The terms of spin 3/2 of g⁵ with Coulomb repulsion on a sphere: a test of Hund's first rule by pair counting

Five electrons occupy the 18 states of one l = 4 shell, without spin–orbit coupling. With n_λ the number of pairs of orbital angular momentum λ,
H = 100 n₀ + 17 n₁ + 20 n₂ − 7 n₃ − n₄ − 17 n₅ − 6 n₆ − 18 n₇ + 20 n₈,
scaled and rounded from Coulomb repulsion on a sphere's surface, less its monopole part. Bound E, the lowest of the 78 terms of spin 3/2, and compare it with the term that Hund's rules pick.

Bounds are rounded outwards (lower ones down, upper ones up), the certificate's collected terms down, and the distance to Hund's term up. Gaps and percentages come from the printed numbers.

Hund's term ⁶N occurs once and contains the determinant with m = 4, 3, 2, 1, 0 up. That has n₁ = 1/3, n₃ = 127/99, n₅ ≈ 2.91 and n₇ ≈ 5.48, so, from the unrounded numbers, E(⁶N) ≈ −151.32. Likewise m = 4, 3, 2, 1 up and m = 4 down is a ⁴T state with n₃ = 50/99, n₅ ≈ 1.84, n₆ = 2/3, n₇ ≈ 5.16 and n₈ = 11/6, so, from the unrounded numbers, E ≤ −94.9.

Minimizing ⟨H⟩ over mean n_λ ≥ 0, under conditions that every state obeys, bounds E from below. Of the 10 pairs, spin 3/2 makes Y = n₁ + n₃ + n₅ + n₇ = S(S + 1)/2 + 3·5·3/8 = 15/2 triplets. So E ≥ −150.0, at n₆ = 5/2 and n₇ = 15/2. The squares of the charge and spin multipoles of rank k ≤ 8 can't be negative: G_k = 5 + 2 Σ R_k n_λ ≥ 0 and G′_k = 15 + 2 (Σ_(λ odd) − 3 Σ_(λ even)) R_k n_λ ≥ 0, with the 6j symbol R_k = 9(−1)^λ{4 4 λ; 4 4 k}. With v particles unpaired (the seniority), the quasi-spin Casimir gives n₀ = (5 − v)(15 − v)/36. The levels divide into 8 with v = 3 and 70 with v = 5, so n₀ ≤ 2/3.

Each step imposes the violated condition that raises the bound most. Bounds come from the unrounded minima.
1. G₂ = 5 + (1540 n₀ + 1309 n₁ + 883 n₂ + 334 n₃ − 230 n₄ − 665 n₅ − 791 n₆ − 392 n₇ + 784 n₈)/770 is −61/44 there. Imposing G₂ ≥ 0 gives E ≥ −140.5, at n₄ ≈ 1.90, n₆ ≈ 0.597 and n₇ = 15/2. In its place, G₃ (which was −3.4) would give −148.0.
2. G₄ = 5 + (2002 n₀ + 1001 n₁ − 299 n₂ − 949 n₃ − 467 n₄ + 581 n₅ + 721 n₆ − 784 n₇ + 196 n₈)/1001 is −1.33 there. Imposing G₄ ≥ 0 gives E ≥ −136.1, at n₃ ≈ 0.971, n₄ ≈ 0.646, n₆ ≈ 1.85 and n₇ ≈ 6.53. In its place, G₃ (which was −1.0) would give −139.0.
3. G₃ = 5 − (770 n₀ + 539 n₁ + 167 n₂ − 191 n₃ − 365 n₄ − 245 n₅ + 119 n₆ + 392 n₇ − 196 n₈)/385 is −1.13 there. Imposing G₃ ≥ 0 gives E ≥ −135.7, at n₃ ≈ 0.694, n₄ ≈ 1.24, n₅ ≈ 0.483, n₆ ≈ 1.26 and n₇ ≈ 6.32.
Now all 17 hold. For a certificate, subtract the conditions with rounded multipliers, collect terms, and give all 10 pairs the lowest coefficient:
H ≥ H − 11.7 G₂ − 3.33 G₄ − 0.359 G₃ + 12.8 (Y − 15/2)
≥ −172.945 + 70.658 n₀ + 7.082 n₁ + 7.733 n₂ + 3.703 n₃ + 3.708 n₄ + 3.743 n₅ + 3.731 n₆ + 3.730 n₇ + 7.252 n₈
≥ −172.945 + 10·3.703 ≥ −136.0. The unrounded certificate, which isn't printed, proves the stronger −135.7.

The best S = 3/2 vector in 90 determinants, with n_λ ≈ 0, 0.12, 0.26, 0.62, 0.71, 1.92, 1.00, 4.83, 0.54, gives E ≤ −112.6. Its excess of 23.4 over −136.0 comes from the certificate's terms (multiplier times value in the unrounded state), led by 11.7·0.968 for G₂ (48%), 3.33·2.28 for G₄ (32%), 3.549·0.536 for n₈ (8%), 4.03·0.259 for n₂ (4%) and 0.359·1.97 for G₃ (3%). The other 5% is rounding and smaller terms. The linear program (3 ms) leaves a gap of 60% of 38.8, that vector's distance to ⁶N. For O cubic in the fermion operators, O†O + OO† ≥ 0 has no three-body part. These T1 and T2 conditions (0.2 s) raise the bound to −122.2 (gap 25%).
So 29.1 ≤ E − E(⁶N) ≤ 38.8, with the lower bound from the run with T1 and T2, whose own certificate isn't printed. The terms of spin 3/2 obey Hund's first rule, as the sum rules already show.

Lower and upper bounds on the lowest term of each spin, measured from ⁶N:
S | how many | linear program | + T1, T2 | at most
5/2 | 12 | −16.0 | −5.7 | 0.0
3/2 | 78 | 15.6 | 29.1 | 38.8
1/2 | 136 | 35.2 | 50.6 | 63.2
The ground state has S = 5/2, and a change of spin costs at least 29.1.